Three electrons on a sphere around a monopole

Three electrons move on a continuous sphere of radius R = 1 bohr, pierced evenly by two flux quanta (all Landau levels, no Zeeman term). In units of R and ħ²/mR², and with kinetic momenta π, H = Σ½πᵢ² + ΣV over three pairs, with V = 1/r along the chord r. E is the lowest level with S = 1/2, L = 1.

Bounds are rounded outwards (lower ones down, upper ones up); a tiny safety margin can shift even round values. Gaps come from the printed numbers.

Shells l = 1, 2, 3, 4, … have energies 0.5, 2.5, 5.5, 9.5, … This symmetry first occurs in the configuration (1)³, and has 1, 2, 3, 1, 1, 4, 3, … multiplets at kinetic energies 1.5, 3.5, 5.5, 6.5, 7.5, 8.5, 10.5, … So r ≤ 2 gives E ≥ 1.5 + 3 × 0.5 = 3.

In Legendre polynomials 1/r = ΣPₖ and r = 4/3 − (4/5)P₁ − (4/21)P₂ − (4/45)P₃ − … By exchange symmetry and angular momentum J, that state and the first of some other symmetries have these numbers of pairs.
pair | J | ⟨1/r⟩ = ⟨P₀⟩ + ⟨P₁⟩ + … | ⟨r⟩ | S = 1/2, L = 1 | S = 3/2, L = 0 | S = 1/2, L = 2 | S = 3/2, L = 1
(1)², antisymmetric | 1 | 1 − 1/4 − 1/20 = 7/10 | 54/35 | 3/2 | 3 | 3/2 | 1
(1)², symmetric | 0 | 1 − 1/2 + 1/10 = 3/5 | 12/7 | 2/3 | 0 | 0 | 0
(1)², symmetric | 2 | 1 + 1/4 + 1/100 = 63/50 | 198/175 | 5/6 | 0 | 3/2 | 0
(1)(2), antisymmetric | 1 | 1 − 3/10 + 1/10 − 3/35 = 5/7 | 164/105 | 0 | 0 | 0 | 1/2
(1)(2), antisymmetric | 2 | 1 + 1/15 − 1/5 − 1/35 = 88/105 | 416/315 | 0 | 0 | 0 | 3/2
For S = 1/2, L = 1, first order is 1.5 + 1 × (1.0500 + 0.4000 + 1.0500), so E ≤ 4.001. Bazley's V ≥ Π(ΠV⁻¹Π)⁻¹Π, with Π projecting on this configuration, puts 1/⟨r⟩ for ⟨1/r⟩, giving 1.5 + 1 × (0.9722 + 0.3889 + 0.7365) ≈ 3.598, but the untouched levels start at 3.5, so only that much is proved.

Projecting V + c on all products under a kinetic cut leaves the others above cut − 3c. For example 1/(V + 10.5) ≈ 0.0875 − 0.00626P₁ − 0.00530P₂ − 0.00460P₃ − … Against Rayleigh–Ritz there, relative to the Coulomb shift 2.33:
cut | multiplets | c | lower | upper | gap | time
5.5 | 3 | 0.5 | 3.722 | 3.891 | 7.3% | 10 ms
8.5 | 8 | 1.5 | 3.782 | 3.853 | 3.0% | 30 ms
14.5 | 23 | 3.5 | 3.804 | 3.837 | 1.4% | 80 ms
22.5 | 48 | 6.2 | 3.813 | 3.833 | 0.86% | 0.34 s
35.5 | 97 | 10.5 | 3.817 | 3.831 | 0.60% | 2.0 s
At the last cut c = 0 would give 3.802. Altogether 3.817 ≤ E ≤ 3.831. In the trial state's main configurations, the projected (and trial) state has weight 0.961 (0.956) in (1)³, 0.030 (0.034) in (1)²(2), 0.007 (0.008) in (1)(2)² and 0.001 (0.001) in (1)(2)(3), and its pairs average P₁ ≈ −0.227 (−0.229), P₂ ≈ −0.031 (−0.033) and P₃ ≈ 0.0005 (0.0002).

The same method encloses those other symmetries' lowest levels.
symmetry | first in | first order | lowest level | against E
S = 3/2, L = 0 | (1)³ | 1.5 + 1 × (2.1000) ≈ 3.600 | [3.57654, 3.57724] | 0.23976 to 0.25446 below
S = 1/2, L = 2 | (1)³ | 1.5 + 1 × (1.0500 + 1.8900) ≈ 4.440 | [4.113, 4.145] | 0.282 to 0.328 above
S = 3/2, L = 1 | (1)²(2) | 3.5 + 1 × (0.7000 + 0.3571 + 1.2571) ≈ 5.814 | [5.7800, 5.7814] | 1.9490 to 1.9644 above